Gap between bands −2 and −1 of a Dirac cone in a hexagonal superlattice with plane group p3m1

In the infinite plane, H = σ·p + U + mσz with p = −i∇ and

U = 0
m = −0.2 C₁ + 0.1 C₂
C₁ = cos x + cos y + cos(x − y)
C₂ = sin 2x − sin 2y − sin(2x − 2y)

The coordinates are the phases of the reciprocal basis vectors b₁ and b₂, the second anticlockwise of the first, and energies are in units of ħ|b₁| times the cone's velocity. Reciprocal vectors G = (h, j) have integer entries, and |G|² = h² + hj + j². Number the bands in order as …, −1, 1, …, continuing from the bare cones. Bound Δ = min E₋₁(k) − max E₋₂(k).

Bounds, including those on ‖W‖ and |k| below, are rounded outwards (lower ones down, upper ones up). Percentages and bounds on Δ come from the printed numbers.

Subdivision bounds the two entries of W = U + mσz: −0.61 ≤ −0.2 C₁ + 0.1 C₂ ≤ 0.56 and −0.56 ≤ 0.2 C₁ − 0.1 C₂ ≤ 0.61. So ‖W‖ ≤ 0.61.

H has no lowest level, so a truncated matrix A gives no bound by itself. In the window |E| < 1.1, and for |k| ≤ 0.578, an omitted wave keeps a margin d = |G| − 0.578 − 0.61 − 1.1. If every d is positive, the omitted block of H − E has an inverse between ±1/d, even while W is being switched on. So by the Schur complement, with N states kept, bands −2 and −1 lie between levels N/2 − 1 and N/2 of A − R and the same levels of A + R, where R = Σ W|p⟩⟨p|W/d over the omitted states. A bound counts only if it falls inside the window. Where a coarse search puts the edges:

states | least d | E₋₂ at K, in A | certified | E₋₁ at K, in A | certified
14 | (√3 − 0.578) − 1.71 ≈ −0.56 | −0.5764 | no bound | −0.4385 | no bound
38 | (√7 − 0.578) − 1.71 ≈ 0.36 | −0.5737 | [−0.586, −0.561] | −0.4468 | [−0.461, −0.431]
86 | (√13 − 0.578) − 1.71 ≈ 1.32 | −0.57437 | [−0.57448, −0.57427] | −0.44819 | [−0.44829, −0.44810]
170 | (√25 − 0.578) − 1.71 ≈ 2.71 | −0.57439 | [−0.57439, −0.57438] | −0.44817 | [−0.44817, −0.44816]

In A, E₋₂ is too low with 14 states and too high with 38 or 86 states, and E₋₁ is too low with 86 states and too high with 14 or 38 states. The lattice's symmetries, with the spin turned to match and time reversed for each reflection, leave 1/6 of the zone, a triangle with corners Γ = (0, 0), K′ = (2/3, −1/3) and K = (1/3, 1/3).

k | bare cones | E₋₂ | E₋₁
Γ | −1.00, 0 | [−0.898, −0.897] | [−0.006, −0.005]
(1/2, 0) | −0.50, −0.50 | [−0.576, −0.575] | [−0.402, −0.401]
K | −0.58, −0.58 | [−0.575, −0.574] | [−0.449, −0.448]
K′ | −0.58, −0.58 | [−0.576, −0.575] | [−0.448, −0.447]

A is affine in k. On a triangle, the top Ritz value of A + R in the centre's states up to band −2 is convex, and so greatest at a corner. Six triangles give E₋₂ ≤ −0.528:

corners | top Ritz value there
Γ, (1/3, −1/6), (1/6, 1/6) | −0.889, −0.706, −0.705
(1/6, 1/6), (1/3, −1/6), (1/3, 1/12) | −0.706, −0.701, −0.629
(1/6, 1/6), (1/3, 1/12), K | −0.701, −0.628, −0.528
(1/3, −1/6), (1/2, 0), (1/3, 1/12) | −0.697, −0.539, −0.628
(1/3, −1/6), K′, (1/2, 0) | −0.686, −0.535, −0.539
(1/3, 1/12), (1/2, 0), K | −0.613, −0.557, −0.540

For E₋₁, add to A − R a large multiple of the projector on the centre's states up to band −2. By its rank, the least eigenvalue is still at most the level that bounds E₋₁. That is concave, and so least at a corner. Six triangles give E₋₁ ≥ −0.502:

corners | least eigenvalue there
Γ, (1/3, −1/6), (1/6, 1/6) | −0.008, −0.272, −0.272
(1/6, 1/6), (1/3, −1/6), (1/3, 1/12) | −0.271, −0.272, −0.351
(1/6, 1/6), (1/3, 1/12), (1/4, 1/4) | −0.272, −0.349, −0.393
(1/4, 1/4), (1/3, 1/12), K | −0.391, −0.357, −0.485
(1/3, −1/6), (1/2, 0), K | −0.300, −0.425, −0.502
(1/3, −1/6), K′, (1/2, 0) | −0.298, −0.492, −0.429

Conversely, E₋₂ ≥ −0.5743875 at K and E₋₁ ≤ −0.4481679 there too, so Δ ≤ 0.1262196. The slack is the distance to that, as a share of its size. Now bisect the worst cell repeatedly, each half keeping its parent's bound if that is better.

triangles | max E₋₂ ≤ | min E₋₁ ≥ | Δ ≥ | slack | time
6 + 6 | −0.528 | −0.502 | 0.026 | 79% | 0.8 s
24 + 24 | −0.564 | −0.450 | 0.114 | 9.7% | 2.8 s
100 + 100 | −0.5743869 | −0.4481687 | 0.1262182 | 0.0011% | 12 s

So 0.1262182 ≤ Δ ≤ 0.1262196. Discarding the cells whose bounds rule them out puts the maximum within 0.0012 of K and the minimum within 0.0012 of K, up to symmetry.